Barta's bound for the Heisenberg model on a 13-site fragment of the square lattice

For 13 spins 1/2, H = Σ Sᵢ·Sⱼ over 16 bonds: 1–3, 2–3, 2–6, 3–4, 3–7, 4–8, 5–6, 5–10, 6–7, 6–11, 7–8, 8–9, 8–12, 9–13, 10–11, 12–13. Bound the lowest energy E with total Sᶻ = 3/2, and the step from E to the lowest energy with Sᶻ = 5/2.

Bounds are rounded outwards (lower ones down, upper ones up) unless marked “about”. Errors and the step's range come from the printed bounds.

Rotating the sublattice {3,6,8,10,13} by π about z (Marshall) makes every exchange element −1/2, so E ≥ min Hψ/ψ for any ψ > 0 on the 1287 configurations with 5 spins down. By Lieb–Mattis the ground state has spin (8 − 5)/2 = 3/2, so E is its energy. If a counts antiparallel bonds, ψ = 1 has Hψ/ψ = 4 − a. As a is at most 16 and averages 16×2×5×8/(13×12) = 320/39, −12 ≤ E ≤ −4.205.

Take ψ = tᵃ with t = 1.32. Exchanging an antiparallel bond's spins adds −½t^(the change in a) to the diagonal energy. The worst configuration at each a:
a | configurations | down spins of the worst | Hψ/ψ
16 | 1 | {3,6,8,10,13} | −4 − ½(4t⁻² + t⁻³ + 8t⁻⁴ + 3t⁻⁵) ≥ −7.058
14 | 6 | {3,6,9,10,12} | −3 − ½(2 + 5t⁻² + 3t⁻³ + 4t⁻⁴) ≥ −6.746
13 | 3 | {1,6,8,10,13} | −2.5 − ½(t³ + 6t⁻² + 2t⁻³ + 4t⁻⁴) ≥ −6.466
12 | 35 | {3,4,6,10,13} | −2 − ½(t⁴ + 2 + 2t⁻¹ + 3t⁻² + t⁻³ + 3t⁻⁴) ≥ −6.848
11 | 81 | {3,6,7,10,13} | −1.5 − ½(t⁵ + 3 + t⁻¹ + 6t⁻²) ≥ −7.105
10 | 170 | {2,3,9,10,12} | −1 − ½(t⁴ + t + 5 + t⁻¹ + 2t⁻²) ≥ −6.631
9 | 257 | {3,7,8,9,10} | −0.5 − ½(t⁵ + 2t² + 4 + t⁻¹ + t⁻²) ≥ −6.912
8 | 268 | {2,3,4,10,13} | −½(2t⁴ + t³ + t + 4) ≥ −6.846
7 | 261 | {5…9} | 0.5 − ½(t⁵ + 6t²) ≥ −6.731
6 | 130 | {4,5,8,9,10} | 1 − ½(2t⁴ + t³ + 3t²) ≥ −5.800
5 | 54 | {1,2,3,4,10} | 1.5 − ½(t⁵ + 2t⁴ + 2) ≥ −4.540
4 | 15 | {1,2,3,6,7} | 2 − ½(t⁵ + t⁴ + 2t²) ≥ −3.265
3 | 4 | {5,6,7,10,11} | 2.5 − ½(t⁴ + 2t³) ≥ −1.318
2 | 2 | {2,5,6,10,11} | 3 − ½(t⁵ + t⁴) ≥ −0.522
So E ≥ −7.105. Raising t worsens the row a = 11, and lowering it a = 16. Numerically, those values of a hold 10% and 24% of the true state's weight.

For comparison, H is the sum of the stars of 2 and 4 bonds around {3,6,8,10,13}, with the minima −(2 + 2)/4 and −(4 + 2)/4, so E ≥ −2×1 − 3×1.5 = −6.5.

The eigenvector certifies −6.24232 ≤ E ≤ −6.24231. Barta's and Rayleigh's bounds, each optimized, with parameters counted after symmetry and errors relative to that upper end:
  tᵃ (1 parameter): −7.087 (14%) and −5.725 (8.3%)
  a factor per bond and site (13 parameters): −6.456 (3.4%) and −5.947 (4.7%)
  + pairs at distance 2 (23 parameters, 0.2 s): −6.376 (2.1%) and −6.203 (0.63%)
  + all pairs (31 parameters, 0.1 s): −6.334 (1.5%) and −6.2331 (0.15%)
Rayleigh's best t is about 1.568, and at its unrounded value Barta's bound is about −11.6.

With 4 spins down, such functions give [−5.217, −4.997]. So by them alone the step lies between −5.217 + 6.2331 = 1.0161 and −4.997 + 6.334 = 1.337. That sector's eigenvector certifies [−5.03129, −5.03128], and the two eigenvectors narrow the difference to [1.21102, 1.21104].